Ten impenetrable particles of unequal masses

Point particles of masses 6, 3, 6, 3, 4, 3, 4, 3, 6 and 6 keep that order in a hard box of length 1. H = −Σ(1/mᵢ)∂ᵢ², and ψ vanishes at every contact, so this is a billiard in a 10-simplex. Bound its ground energy E, in units of π².

Bounds are rounded outwards (lower ones down, upper ones up). Percentages come from the printed bounds.

Equal masses m are free fermions with E = 385/m, and adding mass lowers E, so 385/6 ≤ E ≤ 385/3.

Let s₀, …, s₁₀ be the gaps. Their product φ is positive, and its local energy Hφ/φ, whose minimum is a lower bound (Barta), is 1/(3s₀s₁) + 2/(3s₁s₂) + 1/(3s₂s₃) + 2/(3s₃s₄) + 1/(2s₄s₅) + 2/(3s₅s₆) + 1/(2s₆s₇) + 2/(3s₇s₈) + 1/(3s₈s₉) + 1/(3s₉s₁₀). Apply AM–GM with the weights (7, 8, 4, 8, 6, 8, 6, 8, 5, 8)/68. The resulting monomial is least at s = (7, 15, 12, 12, 14, 14, 14, 14, 13, 13, 8)/136, so π²E ≥ 8×68³/(7⁷·8⁸·12²⁴·13²⁶·14⁵⁶·15¹⁵·24⁴⁸·30⁵·42⁷·48⁸)^(1/68), or E ≥ 56.91.

Dropping the kinetic energy of every (k + 1)-th particle turns it into a wall that may stand anywhere. A block between walls costs e/length², and by Hölder the blocks together cost at least (Σ∛e)³. Unequal blocks are triangles and tetrahedra, certified by finite elements. Their e and all cube roots are rounded down.

k | frozen particles | blocks' masses and e | cost
1 | 1, 3, 5, 7, 9 | (3) 1/3; (3) 1/3; (3) 1/3; (3) 1/3; (6) 1/6 | (0.693 + 0.693 + 0.693 + 0.693 + 0.550)³ ≥ 36.66
1 | 2, 4, 6, 8, 10 | (6) 1/6; (6) 1/6; (4) 1/4; (4) 1/4; (6) 1/6 | (0.550 + 0.550 + 0.629 + 0.629 + 0.550)³ ≥ 24.59
2 | 1, 4, 7, 10 | (3, 6) 1.214; (4, 3) 1.450; (3, 6) 1.214 | (1.066 + 1.131 + 1.066)³ ≥ 34.74
2 | 2, 5, 8 | (6) 1/6; (6, 3) 1.214; (3, 4) 1.450; (6, 6) 5/6 | (0.550 + 1.066 + 1.131 + 0.941)³ ≥ 50.16
2 | 3, 6, 9 | (6, 3) 1.214; (3, 4) 1.450; (4, 3) 1.450; (6) 1/6 | (1.066 + 1.131 + 1.131 + 0.550)³ ≥ 58.32
3 | 1, 5, 9 | (3, 6, 3) 3.907; (3, 4, 3) 4.304; (6) 1/6 | (1.575 + 1.626 + 0.550)³ ≥ 52.77
3 | 2, 6, 10 | (6) 1/6; (6, 3, 4) 3.381; (4, 3, 6) 3.381 | (0.550 + 1.500 + 1.500)³ ≥ 44.73
3 | 3, 7 | (6, 3) 1.214; (3, 4, 3) 4.304; (3, 6, 6) 3.054 | (1.066 + 1.626 + 1.450)³ ≥ 71.06
3 | 4, 8 | (6, 3, 6) 2.964; (4, 3, 4) 3.835; (6, 6) 5/6 | (1.436 + 1.565 + 0.941)³ ≥ 61.25

Each particle moves in k of its k + 1 rows, so E ≥ 36.66 + 24.59 ≥ 61.25, E ≥ (34.74 + 50.16 + 58.32)/2 ≥ 71.61 and E ≥ (52.77 + 44.73 + 71.06 + 61.25)/3 ≥ 76.60. From above, try Πsᵃ, with a power a for each gap.

gap | adjacent Σ1/m | a | Σ(1/m)/(2a − 1) | mean s
s₀ | 1/6 | 1 | 1/6 | 3/41.5 = 0.072
s₁ | 1/6 + 1/3 = 1/2 | 3/2 | 1/4 | 4/41.5 = 0.096
s₂ | 1/3 + 1/6 = 1/2 | 3/2 | 1/4 | 4/41.5 = 0.096
s₃ | 1/6 + 1/3 = 1/2 | 3/2 | 1/4 | 4/41.5 = 0.096
s₄ | 1/3 + 1/4 = 7/12 | 3/2 | 7/24 | 4/41.5 = 0.096
s₅ | 1/4 + 1/3 = 7/12 | 3/2 | 7/24 | 4/41.5 = 0.096
s₆ | 1/3 + 1/4 = 7/12 | 3/2 | 7/24 | 4/41.5 = 0.096
s₇ | 1/4 + 1/3 = 7/12 | 3/2 | 7/24 | 4/41.5 = 0.096
s₈ | 1/3 + 1/6 = 1/2 | 3/2 | 1/4 | 4/41.5 = 0.096
s₉ | 1/6 + 1/6 = 1/3 | 5/4 | 2/9 | 3.5/41.5 = 0.084
s₁₀ | 1/6 | 1 | 1/6 | 3/41.5 = 0.072

With Σ(2a + 1) = 41.5 and the fourth column's sum, Dirichlet's integral gives π²E ≤ 40.5×39.5×(49/18)/4. A polynomial factor improves on it:

degree | terms | E ≤ | excess over 76.60 | time
0 | 1 | 110.4 | 44% | 8 ms
1 | 11 | 109.8 | 43% | 9 ms
2 | 66 | 101.5 | 33% | 20 ms
3 | 286 | 99.21 | 30% | 0.2 s

So 76.60 ≤ E ≤ 99.21, where the lower bound is that of k = 3. The last trial state has the mean gaps (0.067, 0.094, 0.095, 0.096, 0.101, 0.101, 0.101, 0.100, 0.095, 0.083, 0.067).